Effective mass along ∇z from the ground state's density, in a hexagonal lattice with space group P6̄m2

In the infinite continuum, H = −∇² + (∇²√ρ)/√ρ has ground state √ρ, where

ρ = 1 − 0.15 C₁ − 0.15 C₂
C₁ = [cos x + cos y + cos(x − y)] cos z
C₂ = [sin x − sin y − sin(x − y)] cos z

The coordinates are the phases of the reciprocal basis vectors, in which ∇² = ∂x² + ∂x∂y + ∂y² + 0.5∂z². For small k along ∇z the lowest band is φ|k|². Bound φ = m/m*, which is also a mean-field condensate's superfluid fraction at this density.

Bounds are rounded outwards (lower ones down, upper ones up). Percentages come from the printed numbers.

For periodic u, the state √ρ exp(iκ(z + u)) has energy κ²J, where J = ⟨ρ|∇(z + u)|²⟩ is a mean over the cell. The best u is exact to order κ², so φ = min J/0.5. Subdividing the cell proves 0.38 ≤ ρ ≤ 1.62, so φ ≥ 0.38. By Cauchy–Schwarz, any conserved current also gives a lower bound. A uniform one gives φ ≥ 1/⟨1/ρ⟩ ≥ 0.96, and straight streamlines (Leggett) the mean of each line's harmonic mean, φ ≥ 0.96. At fixed z, ρ averages to 1, so no u(z) improves on φ ≤ 1.

Any u has a residual r = ∇·ρ∇(z + u), and correcting it would lower J by exactly ⟨r (−∇·ρ∇)⁻¹ r⟩. Replacing ρ there by its extremes puts the minimum between J − R/0.38 and J − R/1.62, where R = ⟨r (−∇²)⁻¹ r⟩. These eight waves are needed, with −∇²f = tf:

wave | t | mean square
f₁ = [sin x − sin y − sin(x − y)] sin z | 1.5 | 3/4
f₂ = [cos x + cos y + cos(x − y)] sin z | 1.5 | 3/4
f₃ = sin 2z | 2 | 1/2
f₄ = [sin x − sin y − sin(x − y)] sin 2z | 3 | 3/4
f₅ = [cos x + cos y + cos(x − y)] sin 2z | 3 | 3/4
f₆ = [cos(2x − y) + cos(x − 2y) + cos(x + y)] sin 2z | 5 | 3/4
f₇ = [sin 2x − sin 2y − sin(2x − 2y)] sin 2z | 6 | 3/4
f₈ = [cos 2x + cos 2y + cos(2x − 2y)] sin 2z | 6 | 3/4

∇z·∇C₁ = −0.5 f₂ and ∇z·∇C₂ = −0.5 f₁. So u = 0 has r = 0.075 f₁ + 0.075 f₂ and R = 0.075²×(3/4)/1.5 + 0.075²×(3/4)/1.5 ≈ 0.005625, giving 0.970 ≤ φ ≤ 0.994. Next vary u in f₁ and f₂.

−∇·(C₁∇f₁) = −(3/4) f₄ + (3/4) f₇
−∇·(C₂∇f₁) = (3/4) f₃ − (3/4) f₅ + (5/4) f₆ − (3/4) f₈
−∇·(C₁∇f₂) = (3/4) f₃ + (3/4) f₅ + (5/4) f₆ + (3/4) f₈
−∇·(C₂∇f₂) = −(3/4) f₄ + (3/4) f₇

With coefficients c₁ and c₂, J = 0.5 − 0.1125 c₁ − 0.1125 c₂ + 1.125 c₁² + 1.125 c₂². Near its minimum, u = 0.05 f₁ + 0.05 f₂ has J ≈ 0.494375 and
r = 0.01125 f₃ − 0.01125 f₄ + 0.01875 f₆ + 0.01125 f₇.
Then R ≈ 0.000132 (40% from f₆, 24% from f₄, 24% from f₃ and the rest from f₇), so 0.98805 ≤ φ ≤ 0.98859. The best u has the symmetry of ∇z·∇ρ, and all such waves up to a cutoff give:

symmetrized waves in u | J/0.5 ≤ | φ ≥ | φ ≤ | width/(1 − φ) | time
3 with t ≤ 1.5 | 0.98876 | 0.98805 | 0.98859 | 4.7% | 10 ms
7 with t ≤ 3.5 | 0.98863 | 0.98824 | 0.98854 | 2.6% | 0.8 ms
18 with t ≤ 7.5 | 0.9884654 | 0.9884528 | 0.9884625 | 0.084% | 0.9 ms
42 with t ≤ 13.5 | 0.98845981 | 0.98845917 | 0.98845966 | 0.0042% | 1 ms
98 with t ≤ 25.5 | 0.98845951 | 0.98845949 | 0.98845951 | 0.00017% | 11 ms

So 1.01167522 ≤ m*/m ≤ 1.01167525. Second order in ρ − 1 gives 1 − 0.005625/0.5, which is provably too high, by about 2.5% of 1 − φ. Along ∇x, φ lies in [0.98844, 0.98845], so that direction is heavier.

Changing the modulation gives:

ρ | second order | certified φ
1 − 0.075 C₁ − 0.075 C₂ | 0.9972 | [0.9971, 0.9972]
1 − 0.15 C₂ | 0.9944 | [0.9943, 0.9944]
1 − 0.15 C₁ | 0.9944 | [0.9943, 0.9944]